Handy–Bessis bounds for a superconducting island with Josephson energy −30 cos φ + 3 cos 3φ − 20 cos 4φ

A superconducting island has H = 4n² + V in units of its charging energy e²/2C, with V = −30 cos φ + 3 cos 3φ − 20 cos 4φ. The phase φ has period 2π, and n = −i d/dφ counts Cooper pairs, with no cut-off. Bound the lowest level, E₀.

Bounds, including derived ones, are rounded outwards (lower ones down, upper ones up). Widths come from the printed numbers.

The lowest state has no node, so cₜ = ∫ψ cos tφ dφ are the moments of a positive measure. For a test function h, (H − E)h = R with
  R = −4h″ + (−30 cos φ + 3 cos 3φ − 20 cos 4φ − E)h.
At E = E₀, ∫Rψ dφ = 0. Taking h = cos tφ gives
  −10cₜ₊₄ + 1.5cₜ₊₃ − 15cₜ₊₁ + [4t² − E]cₜ − 15cₜ₋₁ + 1.5cₜ₋₃ − 10cₜ₋₄ = 0
With c₀ = 1, in terms of E, c₁, c₂ and c₃,
  c₄ = −0.05E − 1.5c₁ + 0.15c₃
  c₅ = (−600 − 3E + 70c₁ − 40Ec₁ − 540c₂ − 391c₃)/400
  c₆ = (−1800 − 9E − 10590c₁ − 120Ec₁ + 3180c₂ − 800Ec₂ − 13173c₃)/8000
  c₇ = (18600 + 11973E + 168230c₁ − 360Ec₁ − 230460c₂ − 2400Ec₂ + 500481c₃ − 16000Ec₃)/160000
  c₈ = (4055800 − 952081E + 16000E² − 30575310c₁ + 958920Ec₁ + 5788620c₂ − 7200Ec₂ + 4465443c₃ − 96000Ec₃)/3200000

Their Toeplitz matrix must be positive. Where that fails, some h has R > 0, which the integral above forbids at E₀. At E = −33,
  h = 3.4 + cos 4φ
  h″ = −16 cos 4φ
  R = 102.2 − 100.5 cos φ − 4.8 cos 3φ + 29 cos 4φ − 15 cos 5φ + 1.5 cos 7φ − 10 cos 8φ
R is positive, with minimum 2.4 at φ = 0. As h > 0 too, the local energy E + R/h exceeds E, and E₀ > −33 (Barta).
At E = −29,
  h = 18.5 + 10 cos 2φ + 5 cos 4φ + cos 6φ
  h″ = −40 cos 2φ − 80 cos 4φ − 36 cos 6φ
  R = 486.5 − 682.5 cos φ + 340 cos 2φ − 168 cos 3φ + 95 cos 4φ − 75 cos 5φ + 73 cos 6φ − 7.5 cos 7φ − 50 cos 8φ + 1.5 cos 9φ − 10 cos 10φ
R is positive, with minimum 3.0 at φ = 0. Also h > 0, so E₀ > −29.
At E = −23,
  h = 7 − 19 cos φ − 5 cos 3φ − cos 6φ
  h″ = 19 cos φ + 45 cos 3φ + 36 cos 6φ
  R = 438.5 − 673 cos φ + 341.5 cos 2φ − 85.5 cos 3φ − 93.5 cos 4φ + 205 cos 5φ − 174.5 cos 6φ + 65 cos 7φ − 1.5 cos 9φ + 10 cos 10φ
R is positive, with minimum 2.5 at φ ≈ ±0.333. Here h changes sign at φ ≈ ±0.956. Kept only where h < 0, so that hR < 0, the test function is a trial state of energy below E, so E₀ < −23.
The table has the best bounds found as more moments are used, each with an exactly checked h. Diagonalization guides the search for E. The interval's width is relative to the first excitation energy, E₁ − E₀ ≈ 20.5.

moments up to | largest parity block | E₀ | width | seconds
harmonic 4 | 3 | [−48, 44] | 4.5 | 0.03
harmonic 6 | 4 | [−39, −1] | 1.9 | 0.04
harmonic 8 | 5 | [−31.0, −11] | 0.98 | 0.04
harmonic 10 | 6 | [−28.1, −24.2] | 0.19 | 0.05
harmonic 12 | 7 | [−26.70, −25.90] | 0.039 | 0.06
harmonic 14 | 8 | [−26.40, −26.26] | 0.0068 | 0.08
harmonic 16 | 9 | [−26.337, −26.318] | 9.3×10⁻⁴ | 0.09
harmonic 20 | 11 | [−26.32756, −26.32732] | 1.2×10⁻⁵ | 0.1
harmonic 24 | 13 | [−26.3274386, −26.3274367] | 9.3×10⁻⁸ | 0.2

Let E* be the lowest level for V = −30 cos φ + 1.5 cos 3φ − 20 cos 4φ. With test functions h,
  R = −4h″ + (−30 cos φ + 1.5 cos 3φ − 20 cos 4φ − E)h
  −10cₜ₊₄ + 0.75cₜ₊₃ − 15cₜ₊₁ + [4t² − E]cₜ − 15cₜ₋₁ + 0.75cₜ₋₃ − 10cₜ₋₄ = 0
  c₄ = −0.05E − 1.5c₁ + 0.075c₃
  c₅ = (−2400 − 6E + 460c₁ − 160Ec₁ − 2280c₂ − 1591c₃)/1600
  c₆ = (−7200 − 18E − 89820c₁ − 480Ec₁ + 31560c₂ − 6400Ec₂ − 100773c₃)/64000
At E = −30,
  h = 17.5 + 10 cos 2φ + 5 cos 4φ + cos 6φ
  h″ = −40 cos 2φ − 80 cos 4φ − 36 cos 6φ
  R = 475 − 663.75 cos φ + 350 cos 2φ − 198 cos 3φ + 120 cos 4φ − 82.5 cos 5φ + 74 cos 6φ − 11.25 cos 7φ − 50 cos 8φ + 0.75 cos 9φ − 10 cos 10φ
R is positive, with minimum 4.2 at φ = 0. Also h > 0, so E* > −30.
At E = −24,
  h = 2 − 15 cos φ − 4 cos 2φ − 3 cos 3φ − 2 cos 4φ − cos 6φ
  h″ = 15 cos φ + 16 cos 2φ + 27 cos 3φ + 32 cos 4φ + 36 cos 6φ
  R = 290.75 − 394.5 cos φ + 148.75 cos 2φ + 62.25 cos 3φ − 182.25 cos 4φ + 192 cos 5φ − 130.25 cos 6φ + 43.5 cos 7φ + 20 cos 8φ − 0.75 cos 9φ + 10 cos 10φ
R is positive, with minimum 4.4 at φ ≈ ±0.343. Here h changes sign at φ ≈ ±1.09, so E* < −24.
Moments up to harmonic 24 put E* in [−27.1606753, −27.1606733], and E* − E₀ in [−0.8332386, −0.8332347].